A quadrilateral in the magnetic field B = 2

The vertices are (0, 0), (6, 3), (4, 4) and (1, 4). Bound the lowest eigenvalue λ₁ of the continuum (−i∇ − A)², with curl A = B and hard walls.

Bounds, including that on |A|, are rounded outwards (lower ones down, upper ones up). Percentages come from the printed bounds.

The flux is 2×12/2π = 3.82 quanta. Take A = B(0.2x − 0.7y + 1.3, 0.3x − 0.2y + 0.1).

corner | A/B | squared
(0, 0) | (1.3, 0.1) | 1.7
(6, 3) | (0.4, 1.3) | 1.85
(4, 4) | (−0.7, 0.5) | 0.74
(1, 4) | (−1.3, −0.4) | 1.85

So |A| ≤ 1.37B, and by the triangle inequality no √λₙ moves faster than 1.37 per unit of B. If the bound so carried for level n exceeds Ritz value n − 1, Lehmann–Goerisch restores tight lower bounds below n. Each step thus spends at least one level. At B = 0, where Lehmann–Goerisch starts the chain from Liu's bound on a higher level, 2.0637 ≤ λ₁ ≤ 2.0638. Each row carries one bound to the next field, checks it against the Ritz value below it, and encloses λ₁ there.

at the old B | new B | carried bound | Ritz | λ₁
λ₃₂ ≥ 41.23 | 0.02 | (√41.23 − 0.0274)² ≥ 40.87 | λ₃₁ ≤ 39.77 | 2.063 to 2.064
λ₂₈ ≥ 36.86 | 0.04 | (√36.86 − 0.0274)² ≥ 36.52 | λ₂₇ ≤ 34.51 | 2.063 to 2.064
λ₂₅ ≥ 33.21 | 0.06 | (√33.21 − 0.0274)² ≥ 32.89 | λ₂₄ ≤ 31.30 | 2.064 to 2.065
λ₂₃ ≥ 30.45 | 0.08 | (√30.45 − 0.0274)² ≥ 30.14 | λ₂₂ ≤ 29.37 | 2.064 to 2.065
λ₂₀ ≥ 27.52 | 0.2 | (√27.52 − 0.1644)² ≥ 25.82 | λ₁₉ ≤ 25.18 | 2.069 to 2.070
λ₁₇ ≥ 23.97 | 0.32 | (√23.97 − 0.1644)² ≥ 22.38 | λ₁₆ ≤ 21.91 | 2.079 to 2.080
λ₁₆ ≥ 21.79 | 0.36 | (√21.79 − 0.0548)² ≥ 21.28 | λ₁₅ ≤ 20.86 | 2.083 to 2.084
λ₁₅ ≥ 20.74 | 0.44 | (√20.74 − 0.1096)² ≥ 19.75 | λ₁₄ ≤ 19.55 | 2.093 to 2.094
λ₁₃ ≥ 18.89 | 0.56 | (√18.89 − 0.1644)² ≥ 17.48 | λ₁₂ ≤ 17.32 | 2.111 to 2.112
λ₁₂ ≥ 17.22 | 0.66 | (√17.22 − 0.137)² ≥ 16.10 | λ₁₁ ≤ 15.98 | 2.129 to 2.130
λ₁₁ ≥ 15.85 | 0.78 | (√15.85 − 0.1644)² ≥ 14.56 | λ₁₀ ≤ 14.48 | 2.156 to 2.157
λ₁₀ ≥ 14.37 | 0.84 | (√14.37 − 0.0822)² ≥ 13.75 | λ₉ ≤ 13.60 | 2.170 to 2.171
λ₉ ≥ 13.54 | 0.96 | (√13.54 − 0.1644)² ≥ 12.35 | λ₈ ≤ 12.20 | 2.203 to 2.204
λ₈ ≥ 12.17 | 1.08 | (√12.17 − 0.1644)² ≥ 11.04 | λ₇ ≤ 10.85 | 2.239 to 2.240
λ₇ ≥ 10.83 | 1.2 | (√10.83 − 0.1644)² ≥ 9.774 | λ₆ ≤ 9.660 | 2.280 to 2.281
λ₆ ≥ 9.647 | 1.38 | (√9.647 − 0.2466)² ≥ 8.175 | λ₅ ≤ 8.017 | 2.348 to 2.349
λ₅ ≥ 8.014 | 1.5 | (√8.014 − 0.1644)² ≥ 7.110 | λ₄ ≤ 7.062 | 2.398 to 2.399
λ₄ ≥ 7.044 | 1.76 | (√7.044 − 0.3562)² ≥ 5.280 | λ₃ ≤ 5.252 | 2.520 to 2.521
λ₃ ≥ 5.233 | 2 | (√5.233 − 0.3288)² ≥ 3.836 | λ₂ ≤ 3.754 | 2.64836 to 2.64841

After 19 steps with 531 quintic functions (7.6 s), 2.64836 ≤ λ₁ ≤ 2.64841, a width of 0.0086% of the magnetic shift, which is about 2.64841 − 2.0637 = 0.58471. Also 3.751 ≤ λ₂ ≤ 3.754. The Landau bound λ₁ ≥ B reaches 76% of λ₁, and the diamagnetic bound, which is the field-free 2.0637, reaches 78%. Uncertified, the field-free state has the position covariance C ≈ [0.505, 0.113; 0.113, 0.278], so its shift B² det C/tr C ≈ 0.652 in the best linear gauge is 1.12 times the true one.